The one-dimensional soft-Coulomb model of H₄⁺

Three electrons on a continuous line repel by w(r) = 1/√(r² + 1), in atomic units. Fixed nuclei of charges 1, 1, 1 and 1 at x = −4, −1, 1 and 4 attract each with v(x) = −1/√((x + 4)² + 1) − 1/√((x + 1)² + 1) − 1/√((x − 1)² + 1) − 1/√((x − 4)² + 1). E is the lowest doublet, and E′ the second doublet. Nuclear repulsion is not included.

Bounds, including those on v and orbital energies, are rounded outwards (lower ones down, upper ones up). Gaps come from the printed numbers.

Cutting the line at ±12 with Neumann conditions can only lower E, and v ≥ −0.354 outside. With one, two or three electrons out there, their repulsion dropped and the rest bounded as below, the energy is at least −3.041 − 0.354 = −3.395, −1.787 − 2 × 0.354 = −2.495 or −3 × 0.354 = −1.062. So a lower bound for |x| < 12 holds on the whole line, up to −3.395.

At the nuclei, v(1) = −1/√26 − 1/√5 − 1 − 1/√10 = −1.960 and v(4) = −1/√65 − 1/√26 − 1/√10 − 1 = −1.636. Inside the cuts, orbitals 1 to 5 have energies of at least −1.787, −1.498, −1.326, −1.132, −0.831. Dropping w gives E ≥ −2 × 1.787 − 1.498 = −5.072.

A preliminary trial state gives E ≤ −3.89. Bazley's inequality w ≥ P[P(w + c)⁻¹P]⁻¹P − c holds for any projection P and shift c > 0. If P keeps the orbital products with energy under the cutoff −3.89 + 3c, all others stay at or above −3.89, and a finite matrix gives the bound. Projected singly, the pairs in the orbitals (1,1,2), even or odd under exchange, would trade means for harmonic means:
pair | number | ⟨w⟩ | 1/⟨1/(w + 0.02)⟩ − 0.02
(1,1) even | 1 | 0.642 | 0.538
(1,2) odd | 1.5 | 0.455 − 0.109 ≈ 0.346 | 0.297
(1,2) even | 0.5 | 0.455 + 0.109 ≈ 0.564 | 0.445
First order is about −5.072 + 0.642 + 1.5 × 0.346 + 0.5 × 0.564 ≈ −3.629. The cutoff −3.83 keeps 28 doublets and gives −3.905. The best trial state's main configurations in the first eight orbitals have these uncertified weights.
orbitals | energy | in that matrix's lowest state | in the best trial state
(1,1,2) | −2 × 1.787 − 1.498 = −5.072 | 0.5199 | 0.4875
(1,2,3) | −1.787 − 1.498 − 1.326 = −4.611 | 0.2812 | 0.2985
(1,1,4) | −2 × 1.787 − 1.132 = −4.706 | 0.1397 | 0.1373
(1,3,4) | −1.787 − 1.326 − 1.132 = −4.245 | 0.0444 | 0.0519
(2,3,3) | −1.498 − 2 × 1.326 = −4.150 | 0.0056 | 0.0055
(2,2,4) | −2 × 1.498 − 1.132 = −4.128 | 0.0050 | 0.0051
(1,2,5) | −1.787 − 1.498 − 0.831 = −4.116 | 0.0031 | 0.0036
all others | – | 0.0011 | 0.0106

Rayleigh–Ritz with walls at ±12 gives upper bounds, and gaps are relative to w's effect, 1.18.
c | cutoff | Neumann states | lower | upper | gap | time
0.02 | −3.83 | 28 | −3.905 | −3.886 | 1.6% | 0.11 s
0.2 | −3.29 | 79 | −3.8992 | −3.8955 | 0.31% | 0.13 s
0.5 | −2.39 | 254 | −3.89760 | −3.89670 | 0.076% | 0.26 s
1 | −0.89 | 869 | −3.89713 | −3.89691 | 0.019% | 1.1 s
So −3.89713 ≤ E ≤ −3.89691. Removing electrons in turn (the least spin is lowest, by Lieb–Mattis) leaves H₄²⁺ in [−3.04027, −3.04026], costing 0.85664 to 0.85687, then H₄³⁺ in [−1.78665, −1.78664], costing 1.25361 to 1.25363.

The same method encloses the other state.
state | bound without w (inside the cuts) | main orbitals and weight | lower | upper | minus E
second doublet | −4.900 | (1,2,2), 33% | −3.83602 | −3.83579 | [0.06089, 0.06134]

Moving the four nuclei gives:
spacings | nuclear repulsion | that plus E | E′ − E
2, 1, 2 | w(1) + 2w(2) + 2w(3) + w(5) = 2.4301 | [−2.30385, −2.30315] | [0.19898, 0.20048]
2.5, 1.5, 2.5 | w(1.5) + 2w(2.5) + 2w(4) + w(6.5) = 1.9346 | [−2.33169, −2.33082] | [0.11311, 0.11496]
3, 2, 3 | w(2) + 2w(3) + 2w(5) + w(8) = 1.595936 | [−2.30120, −2.30097] | [0.06089, 0.06134]
3.5, 2.5, 3.5 | w(2.5) + 2w(3.5) + 2w(6) + w(9.5) = 1.3543 | [−2.25282, −2.25257] | [0.03049, 0.03099]
4.5, 3.5, 4.5 | w(3.5) + 2w(4.5) + 2w(8) + w(12.5) = 1.0364 | [−2.15865, −2.15855] | [0.00650, 0.00674]
So along this path the total has a local minimum between (2, 1, 2) and (3, 2, 3).